Anticommuting sets for an Ising model with transverse fields on some sites on the complete bipartite graph of 2 + 3 sites

Each site has a spin ½ with Pauli matrices X, Y, Z, and a string is a product of these. Enclose the lowest eigenvalue E₀ of
  (a) H = 3Z₁Z₃ + 3Z₁Z₄ + 3Z₁Z₅ + 3Z₂Z₃ + 3Z₂Z₄ + 3Z₂Z₅ − 3X₁ − 2X₃ − X₅
  (b) H = Z₁Z₃ + Z₁Z₄ + Z₁Z₅ + Z₂Z₃ + Z₂Z₄ + Z₂Z₅ − X₂ − 2X₅

Bounds are rounded outwards (lower ones down, upper ones up). Percentages come from the rounded numbers as printed.

(a) Giving each term its own lowest eigenvalue, E₀ ≥ −24. These terms anticommute:
  Z₁Z₃ with X₁, X₃
  Z₁Z₄ with X₁
  Z₁Z₅ with X₁, X₅
  Z₂Z₃ with X₃
  Z₂Z₅ with X₅
A sum Σ aP of mutually anticommuting strings squares to Σ a², so it is at least −√(Σ a²). Splitting the terms into such groups,
  −3X₁ + 3Z₁Z₃ ≥ −√(9 + 9) = −3√2
  −2X₃ + 3Z₂Z₃ ≥ −√(4 + 9) = −√13
  −X₅ + 3Z₁Z₅ ≥ −√(1 + 9) = −√10
  3Z₁Z₄ + 3Z₂Z₄ + 3Z₂Z₅ ≥ −9 (term by term)
and E₀ ≥ −9 − 3√2 − √10 − √13 ≥ −20.0105.

Putting a = ⟨P⟩ gives Σ⟨P⟩² ≤ 1 on any such set. These inequalities can be added with weights, even where the sets overlap. The weighted sets
  1 × {Z₁Z₃, X₁}
  1 × {Z₁Z₃, X₃}
  2 × {Z₂Z₃, X₃}
  2 × {Z₁Z₄, X₁}
  2 × {Z₂Z₄}
  2 × {Z₁Z₅, X₁}
  2 × {Z₂Z₅, X₅}
add up to 2⟨Z₁Z₃⟩² + 2⟨Z₁Z₄⟩² + 2⟨Z₁Z₅⟩² + 2⟨Z₂Z₃⟩² + 2⟨Z₂Z₄⟩² + 2⟨Z₂Z₅⟩² + 5⟨X₁⟩² + 3⟨X₃⟩² + 2⟨X₅⟩² ≤ 12. By Cauchy–Schwarz, with each squared coupling divided by its coefficient in that sum,
  ⟨H⟩² ≤ 12·(9/2 + 9/2 + 9/2 + 9/2 + 9/2 + 9/2 + 9/5 + 4/3 + 1/2) = 1838/5,
so E₀ ≥ −19.1729.

For an upper bound, take these blocks side by side (unnormalized, with Z = 1 on ↑):
  |↑↑⟩ + 7|↑↓⟩ + |↓↓⟩ on sites 1 and 5, with ⟨X₁⟩ = ⟨X₅⟩ = 14/51, ⟨Z₁⟩ = 49/51, ⟨Z₅⟩ = −49/51, ⟨Z₁Z₅⟩ = −47/51
  |↑↑↓⟩ + 6|↑↓↓⟩ on sites 2, 3 and 4, with ⟨Z₂⟩ = 1, ⟨X₃⟩ = 12/37, ⟨Z₃⟩ = ⟨Z₂Z₃⟩ = −35/37, ⟨Z₄⟩ = ⟨Z₂Z₄⟩ = −1
A term's mean is the product of its parts' means in the blocks. This gives ⟨H⟩ = 3·(49/51)·(−35/37) + 3·(49/51)·(−1) + 3·(−47/51) + 3·(−35/37) + 3·(−1) + 3·(−49/51) − 3·(14/51) − 2·(12/37) − 14/51 ≤ −18.8404.

Hence −19.1729 ≤ E₀ ≤ −18.8404, a gap of 1.8% of the trial energy's depth below the spectrum's mean (at 0). Numerically (uncertified) E₀ ≈ −18.9111, so the lower bound has 79% of the slack.

(b) Term by term, E₀ ≥ −9. These terms anticommute:
  Z₁Z₅ with X₅
  Z₂Z₃ with X₂
  Z₂Z₄ with X₂
  Z₂Z₅ with X₂, X₅
Grouping the terms,
  −X₂ + Z₂Z₃ ≥ −√(1 + 1) = −√2
  −2X₅ + Z₁Z₅ ≥ −√(4 + 1) = −√5
  Z₁Z₃ + Z₁Z₄ + Z₂Z₄ + Z₂Z₅ ≥ −4 (term by term)
and E₀ ≥ −4 − √2 − √5 ≥ −7.6503.

The weighted sets
  3 × {Z₁Z₃}
  3 × {Z₂Z₃, X₂}
  3 × {Z₁Z₄}
  3 × {Z₂Z₄, X₂}
  4 × {Z₁Z₅, X₅}
  4 × {Z₂Z₅, X₅}
add up to 3⟨Z₁Z₃⟩² + 3⟨Z₁Z₄⟩² + 4⟨Z₁Z₅⟩² + 3⟨Z₂Z₃⟩² + 3⟨Z₂Z₄⟩² + 4⟨Z₂Z₅⟩² + 6⟨X₂⟩² + 8⟨X₅⟩² ≤ 20. By Cauchy–Schwarz,
  ⟨H⟩² ≤ 20·(1/3 + 1/3 + 1/4 + 1/3 + 1/3 + 1/4 + 1/6 + 4/8) = 50,
so E₀ ≥ −5√2 ≥ −7.0711.

For an upper bound, take these blocks side by side:
  2|↑↑⟩ + 5|↑↓⟩ on sites 1 and 5, with ⟨Z₁⟩ = 1, ⟨X₅⟩ = 20/29, ⟨Z₅⟩ = ⟨Z₁Z₅⟩ = −21/29
  5|↑↓↓⟩ + |↓↓↓⟩ on sites 2, 3 and 4, with ⟨X₂⟩ = 5/13, ⟨Z₂⟩ = 12/13, ⟨Z₃⟩ = ⟨Z₄⟩ = −1, ⟨Z₂Z₃⟩ = ⟨Z₂Z₄⟩ = −12/13
This gives ⟨H⟩ = −1 − 1 − 21/29 − 12/13 − 12/13 + (12/13)·(−21/29) − 5/13 − 2·(20/29) = −2640/377 ≤ −7.0026.

Hence −7.0711 ≤ E₀ ≤ −7.0026, a gap of 0.98% of the trial energy's depth below the spectrum's mean (at 0). Numerically E₀ ≈ −7.0150, so the lower bound has 82% of the slack.